Ground-state bootstrap of an anharmonic well in a magnetic field

A spinless particle of unit mass and charge moves in ℝ², with ħ = 1, in a uniform field B = 1 across the plane. H = ½(p − A)² + V, with A = ½B(−y, x) and
  V = −0.25(x² + y²) + 0.5(x² + y²)² − x²y² + 0.25x.
Bound the ground energy E₀ on both sides.

Bounds, including those on V and trial energies, are rounded outwards (lower ones down, upper ones up). Widths, growth factors and percentages come from the printed numbers, and keep two significant digits.

Expanded,
  H = 0.5p_x² + 0.5p_y² − 0.5xp_y + 0.5yp_x + 0.5x⁴ + 0.5y⁴ − 0.125x² − 0.125y² + 0.25x.
Means are averaged over the symmetry y → −y with complex conjugation. The equations of motion are
  i[H, x] = p_x + 0.5y
  i[H, y] = p_y − 0.5x
  i[H, p_x] = 0.5p_y − 2x³ + 0.25x − 0.25
  i[H, p_y] = −0.5p_x − 2y³ + 0.25y
and stationarity gives
  O = y: ⟨p_y⟩ − 0.5⟨x⟩ = 0
  O = p_x: 0.5⟨p_y⟩ − 2⟨x³⟩ + 0.25⟨x⟩ − 0.25 = 0
  O = xy: ⟨xp_y⟩ + ⟨yp_x⟩ − 0.5⟨x²⟩ + 0.5⟨y²⟩ = 0
  O = xp_x: ⟨p_x²⟩ + 0.5⟨xp_y⟩ + 0.5⟨yp_x⟩ − 2⟨x⁴⟩ + 0.25⟨x²⟩ − 0.25⟨x⟩ = 0
  O = yp_y: ⟨p_y²⟩ − 0.5⟨xp_y⟩ − 0.5⟨yp_x⟩ − 2⟨y⁴⟩ + 0.25⟨y²⟩ = 0
No operator lowers the ground energy, so ⟨O†[H, O]⟩ ≥ 0:
  O = x − iy: −⟨xp_y⟩ + ⟨yp_x⟩ + 0.5⟨x²⟩ + 0.5⟨y²⟩ + 1 ≥ 0
  O = p_x + ip_y: −0.5⟨p_x²⟩ − 0.5⟨p_y²⟩ + 2⟨x³p_y⟩ − 2⟨y³p_x⟩ − 0.25⟨xp_y⟩ + 0.25⟨yp_x⟩ + 0.25⟨p_y⟩ + 3⟨x²⟩ + 3⟨y²⟩ − 0.25 ≥ 0
  O = p_x − ip_y: 0.5⟨p_x²⟩ + 0.5⟨p_y²⟩ − 2⟨x³p_y⟩ + 2⟨y³p_x⟩ + 0.25⟨xp_y⟩ − 0.25⟨yp_x⟩ − 0.25⟨p_y⟩ + 3⟨x²⟩ + 3⟨y²⟩ − 0.25 ≥ 0
  O = p_x − ix: −⟨p_x²⟩ + 0.5⟨xp_y⟩ − 0.5⟨yp_x⟩ − 2⟨x⁴⟩ + 3.25⟨x²⟩ − 0.25⟨x⟩ + 0.375 ≥ 0
  O = p_y − iy: −⟨p_y²⟩ + 0.5⟨xp_y⟩ − 0.5⟨yp_x⟩ − 2⟨y⁴⟩ + 3.25⟨y²⟩ + 0.375 ≥ 0

The lowest Landau level and V ≥ −0.211, which a sum of squares proves, give E₀ ≥ 0.289. With mixed moments, H equals 0.58 + v†Gv, where the positive pivots of G's Gaussian elimination show that it is a sum of squares:
  v = (p_y, ip_x, y², x², iy, x, 1), G = [0.5, −0.269, 0, 0, −0.458, −0.25, 0; −0.269, 0.5, 0, −0.098, 0.25, 0.447, 0.082; 0, 0, 0.5, 0, 0, 0, −0.275; 0, −0.098, 0, 0.5, −0.001, 0, −0.273; −0.458, 0.25, 0, −0.001, 0.425, 0.232, 0.001; −0.25, 0.447, 0, 0, 0.232, 0.421, 0.027; 0, 0.082, −0.275, −0.273, 0.001, 0.027, 0.325], pivots ≈ 0.50, 0.36, 0.50, 0.47, 0.0054, 0.0054, 0.022
So E₀ ≥ 0.58.

By themselves, squares O†O with O above weight 2 add nothing, since their leading terms can't cancel. They count in the rows that impose both ⟨O†O⟩ ≥ 0 and ⟨O†[H, O]⟩ ≥ 0. The weights are 1 for x and y and 2 for each momentum. The table has the least and greatest ⟨H⟩ that the constraints allow, for all O up to a weight, from exactly checked semidefinite duals. The width between them is relative to E₀ − min V ≈ 1.16.

constraints | free moments | lower | upper | width | seconds
squares only | 16 | 0.608 | none | — | 0.02
both, weight 2 | 13 | 0.608 | 1.468 | 0.74 | 0.04
both, weight 3 | 27 | 0.9405 | 0.997 | 0.049 | 0.1
both, weight 4 | 43 | 0.945711 | 0.9469 | 0.0010 | 0.5
both, weight 5 | 70 | 0.94575075 | 0.9457543 | 3.1×10⁻⁶ | 2
both, weight 6 | 99 | 0.94575097 | 0.94575100 | 2.6×10⁻⁸ | 9

A trial state with 46 oscillator states a mode gives E₀ ≤ 0.94575098. With constraints left out at weight 4, each bound's distance from the opposite end of the best interval, [0.94575097, 0.94575098], grows by the factor in brackets:

restriction | lower | upper
momenta appear in no product | 0.930 (×390) | 1.468 (×450)
no product of two momenta | 0.94546 (×7.3) | 0.9471 (×1.2)
no O above weight 2 mixes variables | 0.9446 (×29) | 0.9501 (×3.8)
⟨O†[H, O]⟩ ≥ 0 only to weight 3, stationarity kept | 0.9411 (×120) | 0.996 (×44)
⟨O†O⟩ only to weight 3 | 0.9418 (×99) | 0.967 (×18)

With ⟨H⟩ at most the trial state's energy, the constraints bound other means, beside uncertified values.

mean of | certified at weight 4 | an optimum with squares only
L = xp_y − yp_x | [0.01728, 0.01754] | 0.0043
x² + y² | [0.78219, 0.78269] | 1.09
x | [−0.16901, −0.16831] | −0.092
x² − y² | [0.01913, 0.01978] | −0.0035
(x² + y²)² | [1.11725, 1.11825] | 1.20

The trial states (x + iy)ᵐ exp(−(x² + y²)/4v) have energies
  m = 0: 0.25/v − 0.25v + 3v² ≤ 0.994 at v = 0.36
  m = 1: 0.5/v − 0.5 − 0.5v + 9v² ≤ 1.823 at v = 0.31
At B = 0, weight 4 and a trial state put the ground energy in [0.849840, 0.849871], so the diamagnetic shift is in [0.0958799, 0.0959110]. Keeping the zero-field state adds B²⟨x² + y²⟩/8 ≈ 0.10243, which is 6.8% above the shift's upper bound. In other fields, at weight 4:

B | E₀ | ⟨xp_y − yp_x⟩
0.5 | [0.8742, 0.8756] | [0.0075, 0.0090]
1.5 | [1.0590, 1.0601] | [0.0281, 0.0297]
2 | [1.20714, 1.20797] | [0.0428, 0.0445]